# Onsager's bound, improved by the squares of the random-phase approximation: one C=O bond and one lone pair of maleimide with its C5–O6 bond stretched to 1.60 Å

Maleimide (C₄H₃NO₂, SMILES O=C1C=CC(=O)N1, with its heavy atoms numbered from the left), with its C5–O6 bond stretched from 1.20 to 1.60 Å. It lies in the xy plane. We keep 6 electrons in 5 localized RHF/6-31G orbitals, and freeze the other 44. Filled in the mean field: 1 = σ(C5–O6), 2 = p(O6), 3 = πz(C5–O6). Empty: 4 = σ*(C5–O6), 5 = πz*(C5–O6). The exchange integrals (pq|pq) listed below are rounded up, to keep the repulsion positive.

H = Σ h_pq E_pq + ½ Σ (pq|rs) (E_pq E_rs − δ_qr E_ps), where E_pq = a†_p↑ a_q↑ + a†_p↓ a_q↓. It is defined by these rounded integrals, in units of 10 millihartree, with h_pq = h_qp and (pq|rs) = (qp|rs) = (rs|pq). Any others are zero.
h11 = −340, h22 = −342, h33 = −326, h44 = −299, h55 = −211, h14 = 56, h35 = 45
(11|11) = 66, (11|22) = 52, (11|33) = 51, (11|44) = 63, (11|55) = 47, (22|22) = 75, (22|33) = 62, (22|44) = 60, (22|55) = 34, (33|33) = 64, (33|44) = 57, (33|55) = 37, (44|44) = 67, (44|55) = 45, (55|55) = 51
(12|12) = 3, (13|13) = 4, (14|14) = 19, (15|15) = 4, (23|23) = 4, (24|24) = 3, (25|25) = 1, (34|34) = 3, (35|35) = 9, (45|45) = 3
(11|14) = 1, (11|35) = −2, (22|14) = −17, (22|35) = −14, (33|14) = −13, (33|35) = −13, (44|14) = −7, (44|35) = −7, (55|14) = 8, (55|35) = 5
(12|24) = −2, (13|15) = 1, (13|34) = −2, (13|45) = 2, (14|35) = 10, (15|34) = 2, (15|45) = 2, (23|25) = −1

Proved bounds are rounded outwards, the gaps between them come from the printed numbers, and a number after “at most” is rounded up. Means, estimates and other approximate numbers below are rounded one at a time, so a list of them can miss its exact total in the last digit, and one that shows as zero may just be small. The bounds and gains that are used to compare choices come from unrounded coefficients, so a proof with rounded ones can differ from them. Choices that are combined are tuned again together, so their gains do not simply add.

The aim is to bound the lowest energy E of 6 electrons from below, by writing H as nonnegative operators plus a one-electron operator. Write E12 for E_pq with p = 1 and q = 2, n1 = E11, T12 = E12 + E21 and |A|² = A†A.

## The repulsion as a sum of squares

Measure the densities from their mean-field values: δn1 = n1 − 2, δn2 = n2 − 2, δn3 = n3 − 2, δn4 = n4 and δn5 = n5. Let X_pq be δn_p for p = q and T_pq for p < q, and W = ½ Σ (pq|rs) X_pq X_rs, summed over p ≤ q and r ≤ s. Then H − W = Σ h_pq E_pq + J − S. Here J is the mean field's Hartree potential less its Hartree energy, and S = ½ Σ (pr|rq) E_pq is the self-interaction:
J = −1070 + 338 n1 + 378 n2 + 354 n3 + 360 n4 + 236 n5 − 58 T14 − 58 T35
S = 48 n1 + 43 n2 + 42 n3 + 47.5 n4 + 34 n5 − 4 T14 − 4 T35

Completing the square in each X in turn (a Cholesky factorization) writes W as a sum of squares of Hermitian operators, whose weights are all positive: δn1 33, δn2 17, δn3 5.3, δn4 1.7, δn5 8.2, T12 1.5, T13 2.0, T14 2.5, T15 1.9, T23 2.0, T24 0.83, T25 0.38, T34 0.17, T35 0.32, T45 0.70. Dropping W, as Onsager did, leaves
H ≥ −1070 − 50 n1 − 7 n2 − 14 n3 + 13.5 n4 − 9 n5 + 2 T14 − 9 T35
A one-electron operator is least when the lowest eigenvectors of its matrix are filled with two electrons each. Its eigenvalues, rounded down, are −50.07, −20.85, −7, −2.16 and 13.56, so E ≥ −1070 − 2·50.07 − 2·20.85 − 2·7 = −1225.84. Here and below, weights and slacks are shown rounded, but the weights' signs and the bounds on the eigenvalues were checked in exact arithmetic.

## A trial state

H is small enough to diagonalize numerically, so we use the ground state and its energy to choose a short trial state, allowing up to seven configurations and 26 determinants in all. For an upper bound, mix these configurations, where |22↑0↓⟩ means a†_1↑ a†_1↓ a†_2↑ a†_2↓ a†_3↑ a†_5↓ acting on the vacuum, and so on:
φ1 = |22200⟩
φ2 = |↑2↑↓↓⟩ + |↑2↓↑↓⟩ − 2|↑2↓↓↑⟩ − 2|↓2↑↑↓⟩ + |↓2↑↓↑⟩ + |↓2↓↑↑⟩
φ3 = |02220⟩
φ4 = |22002⟩
φ5 = |22↑0↓⟩ − |22↓0↑⟩
φ6 = |↑22↓0⟩ − |↓22↑0⟩
φ7 = |↑20↓2⟩ − |↓20↑2⟩
The determinant |22200⟩ has the energy −2·340 − 2·342 − 2·326 + 66 + 75 + 64 + 4·52 + 4·51 + 4·62 − 2·3 − 2·4 − 2·4 = −1173. By the Slater–Condon rules, the lower triangle of ⟨φi|H + 1173|φj⟩ is
φ1: 0
φ2: −60, 1242
φ3: 19, −48, 141
φ4: 9, −48, 0, 95
φ5: 0, −132, 0, 36, 72
φ6: 2, 30, −14, 0, 36, 172
φ7: 0, −84, 0, 78, 36, 18, 330
Take ψ = 200 φ1 + 11 φ2 − 23 φ3 − 29 φ4 + 31 φ5 − 12 φ6 + 7 φ7. Then ⟨ψ|H + 1173|ψ⟩ = −312180 and ⟨ψ|ψ⟩ = 45130, so E ≤ −1173 − 312180/45130 ≤ −1179.91.

## Where the slack is

Dropping W treats every X as if it could stay at zero. But in |22200⟩ a transition density T_ia, from an orbital i to an emptier orbital a, has ⟨T_ia²⟩ = n_i − n_a, so the loss should be near ½ Σ (n_i − n_a)(ia|ia) = 19 + 4 + 3 + 1 + 3 + 9 = 39. The bounds are in fact about 45.93 apart, of which ⟨W⟩ in ψ is 32.38, and 13.54 is the one-electron operator's mean in ψ above its minimum. Rounding accounts for the remaining 0.01.

## Squares that nearly vanish on the ground state

The de-excitation E_ia gives zero on the mean-field state, so a square built around it wastes little. With a little T_ia added, w E_ia + c T_ia = (w + c) E_ia + c E_ai has the form of an annihilation operator of the random-phase approximation. For any C = Σ c_pq X_pq and w > 0,
|w E_ia + C|²/w = w E_ai E_ia + ½ (T_ia C + C T_ia) + C²/w + ½ [E_ai − E_ia, C].
The two middle terms come out of W. The commutator is a one-electron operator, by [E_pq, E_rs] = δ_qr E_ps − δ_ps E_rq. The first term has to be paid for by the gap between the two orbitals' levels, which are the coefficients of n_i and n_a in the bound on H above. The operator E_ai E_ia is at most 2, and vanishes if a is empty or i is full, so for any split w = u + v with u, v ≥ 0,
2u (2 − n_i) + 2v n_a − w E_ai E_ia ≥ 0.
Subtracting this from H raises level i by 2u and lowers level a by 2v. For an estimate take C = c T_ia alone. It uses up the term ½ K T_ia² of W, where K = (ia|ia), when c + c²/w = K/2, and its commutator c (n_a − n_i) then gains c for each electron that i has more than a. The levels meet when 2w + 2c reaches their gap Δ, which gives c = KΔ/(2K + 2Δ).

| excitation i → a | K | Δ | c | w | estimated gain |
| --- | --- | --- | --- | --- | --- |
| 1 → 4 | 19 | 63.5 | 7.31 | 24.4 | 14.6 |
| 1 → 5 | 4 | 41 | 1.8 | 18.7 | 3.6 |
| 2 → 4 | 3 | 20.5 | 1.31 | 8.9 | 2.6 |
| 2 → 5 | 1 | −2 | none | none | none |
| 3 → 4 | 3 | 27.5 | 1.35 | 12.4 | 2.7 |
| 3 → 5 | 9 | 5 | 1.6 | 0.9 | 3.2 |

Excitations that share an orbital have to share its distance from the Fermi level, so begin with the best set that share none, leaving out any that gains under a tenth as much as the largest. That is 1 → 4 and 3 → 5, for an estimated gain of 17.8. Once T_ia² is used up, W can stay positive only if its other terms with T_ia go too. So each further X_pq enters C with about (ia|pq)/(1 + 2c/w), less whatever any other squares already take of that coupling. Since all the levels have to fit around one Fermi level, we take w and its split into u and v from a numerical optimization of every coefficient, and then tune them to suit this rule for C.

For 1 → 4 take u = 18 and v = 5.5:
72 − 36 n1 + 11 n4 − 23.5 E41E14 ≥ 0
|23.5 E14 + C14|²/23.5 ≥ 0, with C14 = 7.22 T14 + 0.8 δn1 − 9.8 δn2 − 7.4 δn3 − 4 δn4 + 4.8 δn5 + 5.7 T35
½ [E41 − E14, C14] = −7.22 n1 + 7.22 n4 + 2.4 T14

For 3 → 5 take u = 0.8 and v = 0:
3.2 − 1.6 n3 − 0.8 E53E35 ≥ 0
|0.8 E35 + C35|²/0.8 ≥ 0, with C35 = 1.22 T35 − 0.6 δn1 − 2.3 δn2 − 2.3 δn3 − 1.2 δn4 + 0.7 δn5 + 0.19 T14
½ [E53 − E35, C35] = −1.22 n3 + 1.22 n5 − 1.5 T35

Subtract all these nonnegative operators from H. An exact Cholesky factorization confirms that what remains of W is still a sum of squares. Its terms in the T_ia² are roughly
0.017 T14² + 2.0 T15² + 1.5 T24² + 0.50 T25² + 1.5 T34² + 0.037 T35²
Dropping it leaves
H ≥ −1145.2 − 6.78 n1 − 7 n2 − 11.18 n3 − 4.72 n4 − 10.22 n5 − 0.4 T14 − 7.5 T35
Its eigenvalues, rounded down, are −18.22, −7, −6.86, −4.65 and −3.19, so E ≥ −1145.2 − 2·18.22 − 2·7 − 2·6.86 = −1209.36.

The lower bound is at most 29.45 below the upper bound. Evaluating each nonnegative part in ψ shows where that slack lies.

| part | slack |
| --- | --- |
| the bound on E41E14 | 0.93 |
| the square for 1 → 4 | 1.49 |
| the bound on E53E35 | 0.05 |
| the square for 3 → 5 | 5.07 |
| what remains of W | 10.94 |
| the one-electron part | 10.97 |

## What to add next

- A square for another excitation takes its exchange integral out of W, but competes for the same gaps.
- The bound on E_ai E_ia is loose when both electrons have moved from i to a. Squares of pair operators can put that slack to use. A plain square leaves a loss of K − 2c = K²/(K + Δ), which is roughly twice the pair's true correlation energy, so they should win back about half of that.
- Any sum q of the δn is an integer, so q(q + 1) ≥ 0 and q(q − 1) ≥ 0. Subtracting a multiple of the first spends some of W to lower those orbitals' levels, and of the second to raise them, which can leave more room for u and v.
- A leftover term in T_ia lets the one-electron part mix i and a without paying any repulsion. Centring the squares on another density adds that density's potential, which can cancel the term.

With every coefficient optimized numerically, the inequalities used so far would give about −1208.83. The table has a selection of candidates. The last column is how much each candidate would add to that, optimized in the same way (computed, not proved).

| candidate | evidence | gain |
| --- | --- | --- |
| a square for 1 → 5 | what remains of W's T15² term is 3.6 in ψ, and level 5 is now 3.4 below level 1 | 1.59 |
| a square for 2 → 4 | what remains of W's T24² term is 2.9 in ψ, and level 4 is now 2.3 above level 2 | 2.06 |
| a square for 2 → 5 | what remains of W's T25² term is 0.9 in ψ, and level 5 is now 3.2 below level 2 | 1.60 |
| a square for 3 → 4 | what remains of W's T34² term is 2.7 in ψ, and level 4 is now 6.5 above level 3 | 1.60 |
| pair squares for 1 → 4 | ½ K²/(K + Δ) ≈ 2.19 | 1.22 |
| pair squares for 3 → 5 | ½ K²/(K + Δ) ≈ 2.89 | 1.87 |
| a downward shift of levels 1 and 4 | now at −6.8 and −4.7 | 0.00 |
| an upward shift of levels 3 and 5 | now at −11.2 and −10.2 | 0.00 |
| new centres | T35 has the coefficient −7.5, and level 5 is now 1.0 above level 3 | 13.90 |

Go through the best candidates in order of gain, keeping each that still adds enough to those already kept, up to three now and two more in a second and last round. What counts as enough is set afresh in each round, from its best gain and the distance to the upper bound. Take new centres, for a bound of about −1194.93.

After that the others would add: a square for 1 → 5, 1.71; a square for 2 → 4, 1.85; a square for 2 → 5, 0.91; a square for 3 → 4, 1.36; pair squares for 1 → 4, 1.37; pair squares for 3 → 5, 0.87; a downward shift of levels 1 and 4, 0.00; an upward shift of levels 3 and 5, 0.00.

Take a square for 2 → 4 and a square for 1 → 5 as well, for a bound of about −1191.50.

## The improved proof

Start again from Onsager's form of H, with new weights and with operators D in place of the C. The weights are found as before, and the D follow the same rule as the C. With that rule and the rounding, the proof can fall short of the optimized bound.

For 1 → 4 take u = 15.6 and v = 5.7:
62.4 − 31.2 n1 + 11.4 n4 − 21.3 E41E14 ≥ 0
|21.3 E14 + D14|²/21.3 ≥ 0, with D14 = 6.97 T14 + 0.9 δn1 − 8.9 δn2 − 6.5 δn3 − 3.5 δn4 + 4.4 δn5 + 4.78 T35
½ [E41 − E14, D14] = −6.97 n1 + 6.97 n4 + 2.2 T14

For 3 → 5 take u = 4.7 and v = 0:
18.8 − 9.4 n3 − 4.7 E53E35 ≥ 0
|4.7 E35 + D35|²/4.7 ≥ 0, with D35 = 2.29 T35 − 1.2 δn1 − 5.1 δn2 − 5.1 δn3 − 2.7 δn4 + 1.5 δn5 + 1.05 T14
½ [E53 − E35, D35] = −2.29 n3 + 2.29 n5 − 3.3 T35

For 2 → 4 take u = 2.1 and v = 0:
8.4 − 4.2 n2 − 2.1 E42E24 ≥ 0
|2.1 E24 + D24|²/2.1 ≥ 0, with D24 = 1.01 T24 − T12
½ [E42 − E24, D24] = −1.01 n2 + 1.01 n4 − 0.5 T14

For 1 → 5 take u = 1.4 and v = 0:
5.6 − 2.8 n1 − 1.4 E51E15 ≥ 0
|1.4 E15 + D15|²/1.4 ≥ 0, with D15 = 1.11 T15 + 0.4 T13 + 0.8 T34 + 0.8 T45
½ [E51 − E15, D15] = −1.11 n1 + 1.11 n5 − 0.4 T14 + 0.2 T35

To recentre, replace each X by X − x in the D and in what remains of W, and each E_ia in its square by E_ia − x_ia/2. These squares stay nonnegative, and the commutators don't change. The x are tuned numerically along with the weights, and x_ia tends to have the opposite sign to the leftover coefficient of T_ia:
−0.12 for δn1, −0.1 for δn2, −0.18 for δn3, 0.1 for δn4, 0.26 for δn5, −0.32 for T14, 0.38 for T35
The old squares minus the new ones is linear in the X, and joins the one-electron part. It is Σ (pq|rs) x_pq (X_rs − ½ x_rs) + ½ Σ w x_ia (T_ia − ½ x_ia). That comes to
45.54065 − 4.86 n1 − 9.94 n2 − 9.3 n3 − 5.84 n4 + 1.4 n5 − 0.388 T14 + 5.693 T35

Subtract all these nonnegative operators from H. An exact Cholesky factorization confirms that what remains of W is still a sum of squares. Its terms in the T_ia² are roughly
0.015 T14² + 0.0099 T15² + 0.0042 T24² + 0.50 T25² + 1.0 T34² + 0.022 T35²
Dropping it leaves
H ≥ −1119.65935 − 12.78 n1 − 11.73 n2 − 11.61 n3 − 11.72 n4 − 11 n5 + 0.312 T14 − 0.207 T35
Its eigenvalues, rounded down, are −12.87, −11.73, −11.68, −11.64 and −10.94, so E ≥ −1119.65935 − 2·12.87 − 2·11.73 − 2·11.68 = −1192.21935.

The lower bound is at most 12.31 below the upper bound. Evaluating each nonnegative part in ψ shows where that slack lies.

| part | slack |
| --- | --- |
| the bound on E41E14 | 0.84 |
| the square for 1 → 4 | 1.38 |
| the bound on E53E35 | 0.27 |
| the square for 3 → 5 | 1.50 |
| the bound on E42E24 | 0.00 |
| the square for 2 → 4 | 0.83 |
| the bound on E51E15 | 0.18 |
| the square for 1 → 5 | 2.45 |
| what remains of W | 4.59 |
| the one-electron part | 0.27 |

## Result

So, rounding outwards, −1192.22 ≤ E ≤ −1179.91 is proved for this Hamiltonian. The window is 12.31 wide (about 123 millihartree), against the 6.91 by which the upper bound lies below the mean-field determinant. Diagonalizing in floating point gives E ≈ −1180.34, which isn't part of the proof.

# The same method for 6 electrons in 5 orbitals of maleimide with its C5–O6 bond stretched to 1.90 Å

Maleimide (C₄H₃NO₂, SMILES O=C1C=CC(=O)N1, with its heavy atoms numbered from the left), with its C5–O6 bond stretched from 1.20 to 1.90 Å. It lies in the xy plane. Bond lengths in Å: C5–N 1.38. We keep 6 electrons in 5 localized RHF/6-31G orbitals, and freeze the other 44. Filled in the mean field: 1 = σ(C5–O6), 2 = p(O6), 3 = pz(O6). Empty: 4 = σ*(C5–O6), 5 = πz*(C5–N). The exchange integrals (pq|pq) listed below are rounded up, to keep the repulsion positive.

H = Σ h_pq E_pq + ½ Σ (pq|rs) (E_pq E_rs − δ_qr E_ps), where E_pq = a†_p↑ a_q↑ + a†_p↓ a_q↓. It is defined by these rounded integrals, in units of 10 millihartree, with h_pq = h_qp and (pq|rs) = (qp|rs) = (rs|pq). Any others are zero.
h11 = −280, h22 = −333, h33 = −330, h44 = −311, h55 = −179, h14 = 50, h35 = 23
(11|11) = 61, (11|22) = 41, (11|33) = 41, (11|44) = 50, (11|55) = 47, (22|22) = 77, (22|33) = 68, (22|44) = 64, (22|55) = 26, (33|33) = 74, (33|44) = 63, (33|55) = 27, (44|44) = 68, (44|55) = 35, (55|55) = 54
(12|12) = 2, (13|13) = 2, (14|14) = 14, (15|15) = 6, (23|23) = 4, (24|24) = 4, (25|25) = 1, (34|34) = 4, (35|35) = 3, (45|45) = 2
(11|14) = 8, (11|35) = 1, (22|14) = −15, (22|35) = −8, (33|14) = −15, (33|35) = −9, (44|14) = −11, (44|35) = −5, (55|14) = 11, (55|35) = 4
(12|24) = −2, (13|15) = 1, (13|34) = −2, (13|45) = 1, (14|35) = 4, (15|45) = 3, (23|25) = −1

The aim is to bound the lowest energy E of 6 electrons from below, by writing H as nonnegative operators plus a one-electron operator.

## The repulsion as a sum of squares

Measure the densities from their mean-field values: δn1 = n1 − 2, δn2 = n2 − 2, δn3 = n3 − 2, δn4 = n4 and δn5 = n5. Then H − W = Σ h_pq E_pq + J − S.
J = −1024 + 286 n1 + 372 n2 + 366 n3 + 354 n4 + 200 n5 − 44 T14 − 32 T35
S = 42.5 n1 + 44 n2 + 43.5 n3 + 46 n4 + 33 n5 − 2 T14 − 2.5 T35

Completing the square in each X in turn (a Cholesky factorization) writes W as a sum of squares of Hermitian operators, whose weights are all positive: δn1 31, δn2 25, δn3 6.7, δn4 3.4, δn5 8.6, T12 1.0, T13 1.0, T14 0.53, T15 2.8, T23 2.0, T24 1.0, T25 0.38, T34 0.91, T35 0.19, T45 0.10. Dropping W, as Onsager did, leaves
H ≥ −1024 − 36.5 n1 − 5 n2 − 7.5 n3 − 3 n4 − 12 n5 + 8 T14 − 6.5 T35
Its eigenvalues, rounded down, are −38.32, −16.63, −5, −2.88 and −1.19, so E ≥ −1024 − 2·38.32 − 2·16.63 − 2·5 = −1143.9.

## A trial state

H is small enough to diagonalize numerically, so we use the ground state and its energy to choose a short trial state, allowing up to seven configurations and 26 determinants in all. For an upper bound, mix these configurations, where |22↑0↓⟩ means a†_1↑ a†_1↓ a†_2↑ a†_2↓ a†_3↑ a†_5↓ acting on the vacuum, and so on:
φ1 = |22200⟩
φ2 = |02220⟩
φ3 = |↑2↑↓↓⟩ + |↑2↓↑↓⟩ − 2|↑2↓↓↑⟩ − 2|↓2↑↑↓⟩ + |↓2↑↓↑⟩ + |↓2↓↑↑⟩
φ4 = |22↑0↓⟩ − |22↓0↑⟩
φ5 = |↑22↓0⟩ − |↓22↑0⟩
φ6 = |22020⟩
φ7 = |22002⟩
The determinant |22200⟩ has the energy −2·280 − 2·333 − 2·330 + 61 + 77 + 74 + 4·41 + 4·41 + 4·68 − 2·2 − 2·2 − 2·4 = −1090. By the Slater–Condon rules, the lower triangle of ⟨φi|H + 1090|φj⟩ is
φ1: 0
φ2: 14, 117
φ3: −24, −18, 618
φ4: 0, 0, −168, 68
φ5: 4, −34, 36, 14, 116
φ6: 4, 2, 6, 0, 4, 28
φ7: 3, 0, −18, 26, 0, 2, 136
Take ψ = 50 φ1 − 7 φ2 + 5 φ3 + 13 φ4 − 6 φ5 − 6 φ6 − 3 φ7. Then ⟨ψ|H + 1090|ψ⟩ = −17517 and ⟨ψ|ψ⟩ = 3304, so E ≤ −1090 − 17517/3304 ≤ −1095.30.

## Where the slack is

Dropping W treats every X as if it could stay at zero. But in |22200⟩ a transition density T_ia, from an orbital i to an emptier orbital a, has ⟨T_ia²⟩ = n_i − n_a, so the loss should be near ½ Σ (n_i − n_a)(ia|ia) = 14 + 6 + 4 + 1 + 4 + 3 = 32. The bounds are in fact about 48.60 apart, of which ⟨W⟩ in ψ is 32.63, and 15.97 is the one-electron operator's mean in ψ above its minimum.

## Squares that nearly vanish on the ground state

| excitation i → a | K | Δ | c | w | estimated gain |
| --- | --- | --- | --- | --- | --- |
| 1 → 4 | 14 | 33.5 | 4.94 | 11.8 | 9.9 |
| 1 → 5 | 6 | 24.5 | 2.41 | 9.8 | 4.8 |
| 2 → 4 | 4 | 2 | 0.67 | 0.3 | 1.3 |
| 2 → 5 | 1 | −7 | none | none | none |
| 3 → 4 | 4 | 4.5 | 1.06 | 1.2 | 2.1 |
| 3 → 5 | 3 | −4.5 | none | none | none |

Excitations that share an orbital have to share its distance from the Fermi level, so begin with the best set that share none, leaving out any that gains under a tenth as much as the largest. That is 1 → 4 alone, for an estimated gain of 9.9. Once T_ia² is used up, W can stay positive only if its other terms with T_ia go too. So each further X_pq enters C with about (ia|pq)/(1 + 2c/w), less whatever any other squares already take of that coupling.

For 1 → 4 take u = 8.3 and v = 0:
33.2 − 16.6 n1 − 8.3 E41E14 ≥ 0
|8.3 E14 + C14|²/8.3 ≥ 0, with C14 = 4.52 T14 + 3.8 δn1 − 7.2 δn2 − 7.2 δn3 − 5.3 δn4 + 5.3 δn5 + 1.9 T35
½ [E41 − E14, C14] = −4.52 n1 + 4.52 n4 + 4.55 T14

Subtract all these nonnegative operators from H. An exact Cholesky factorization confirms that what remains of W is still a sum of squares. Its terms in the T_ia² are roughly
0.019 T14² + 3.0 T15² + 2.0 T24² + 0.50 T25² + 2.0 T34² + 1.1 T35²
Dropping it leaves
H ≥ −1057.2 − 15.38 n1 − 5 n2 − 7.5 n3 − 7.52 n4 − 12 n5 + 3.45 T14 − 6.5 T35
Its eigenvalues, rounded down, are −16.68, −16.63, −6.23, −5 and −2.88, so E ≥ −1057.2 − 2·16.68 − 2·16.63 − 2·6.23 = −1136.28.

The lower bound is at most 40.98 below the upper bound.

| part | slack |
| --- | --- |
| the bound on E41E14 | 0.62 |
| the square for 1 → 4 | 3.53 |
| what remains of W | 20.69 |
| the one-electron part | 16.14 |

## What to add next

With every coefficient optimized numerically, the inequalities used so far would give about −1136.26. The table has a selection of candidates. The last column is how much each candidate would add to that, optimized in the same way (computed, not proved).

| candidate | evidence | gain |
| --- | --- | --- |
| a square for 1 → 5 | what remains of W's T15² term is 5.0 in ψ, and level 5 is now 3.4 above level 1 | 1.44 |
| a square for 2 → 4 | what remains of W's T24² term is 3.7 in ψ, and level 4 is now 2.5 below level 2 | 0.69 |
| a square for 2 → 5 | what remains of W's T25² term is 0.9 in ψ, and level 5 is now 7.0 below level 2 | 0.18 |
| a square for 3 → 4 | what remains of W's T34² term is 2.6 in ψ, and level 4 is now 0.0 below level 3 | 0.57 |
| a square for 3 → 5 | what remains of W's T35² term is 2.2 in ψ, and level 5 is now 4.5 below level 3 | 1.83 |
| pair squares for 1 → 4 | ½ K²/(K + Δ) ≈ 2.06 | 0.00 |
| a downward shift of level 2 | now at −5.0 | 2.89 |
| an upward shift of level 5 | now at −12.0 | 6.09 |
| new centres | T35 has the coefficient −6.5, and level 5 is now 4.5 below level 3 | 18.01 |

Take new centres, for a bound of about −1118.25. We also tried an upward shift of level 5 on top of that, but the gain was only 0.81.

After that the others would add: a square for 1 → 5, 1.55; a square for 2 → 4, 1.36; a square for 2 → 5, 1.08; a square for 3 → 4, 1.19; a square for 3 → 5, 4.52; pair squares for 1 → 4, 1.58; a downward shift of level 2, 0.00; an upward shift of level 5, 0.81.

Take a square for 3 → 5 as well, for a bound of about −1113.73.

## The improved proof

Start again from Onsager's form of H, with new weights and with operators D in place of the C.

For 1 → 4 take u = 11.8 and v = 0:
47.2 − 23.6 n1 − 11.8 E41E14 ≥ 0
|11.8 E14 + D14|²/11.8 ≥ 0, with D14 = 4.9 T14 + 4.4 δn1 − 7.7 δn2 − 7.6 δn3 − 5.7 δn4 + 5.8 δn5 + 1.86 T35
½ [E41 − E14, D14] = −4.9 n1 + 4.9 n4 + 5.05 T14

For 3 → 5 take u = 2.1 and v = 0:
8.4 − 4.2 n3 − 2.1 E53E35 ≥ 0
|2.1 E35 + D35|²/2.1 ≥ 0, with D35 = 0.85 T35 − 0.2 δn1 − 3.1 δn2 − 3.6 δn3 − 1.8 δn4 + 1.2 δn5 + 0.33 T14
½ [E53 − E35, D35] = −0.85 n3 + 0.85 n5 − 2.4 T35

To recentre, replace each X by X − x in the D and in what remains of W, and each E_ia in its square by E_ia − x_ia/2. The x are tuned numerically along with the weights, and x_ia tends to have the opposite sign to the leftover coefficient of T_ia:
−0.16 for δn1, −0.26 for δn3, 0.14 for δn4, 0.26 for δn5, −0.48 for T14, 0.72 for T35
The old squares minus the new ones is linear in the X, and joins the one-electron part. It is Σ (pq|rs) x_pq (X_rs − ½ x_rs) + ½ Σ w x_ia (T_ia − ½ x_ia). That comes to
37.83736 − 4.32 n1 − 7.08 n2 − 9.24 n3 − 4.08 n4 + 2 n5 − 2.732 T14 + 3.516 T35

Subtract all these nonnegative operators from H. An exact Cholesky factorization confirms that what remains of W is still a sum of squares. Its terms in the T_ia² are roughly
0.013 T14² + 3.0 T15² + 2.0 T24² + 0.50 T25² + 2.0 T34² + 0.013 T35²
Dropping it leaves
H ≥ −1041.76264 − 12.32 n1 − 12.08 n2 − 11.69 n3 − 11.98 n4 − 10.85 n5 + 0.218 T14 − 0.584 T35
Its eigenvalues, rounded down, are −12.43, −12.08, −11.99, −11.88 and −10.56, so E ≥ −1041.76264 − 2·12.43 − 2·12.08 − 2·11.99 = −1114.76264.

The lower bound is at most 19.47 below the upper bound.

| part | slack |
| --- | --- |
| the bound on E41E14 | 0.89 |
| the square for 1 → 4 | 2.04 |
| the bound on E53E35 | 0.20 |
| the square for 3 → 5 | 1.66 |
| what remains of W | 14.27 |
| the one-electron part | 0.41 |

## Result

So, rounding outwards, −1114.77 ≤ E ≤ −1095.30 is proved for this Hamiltonian. The window is 19.47 wide (about 195 millihartree), against the 5.3 by which the upper bound lies below the mean-field determinant. Diagonalizing in floating point gives E ≈ −1096.27, which isn't part of the proof.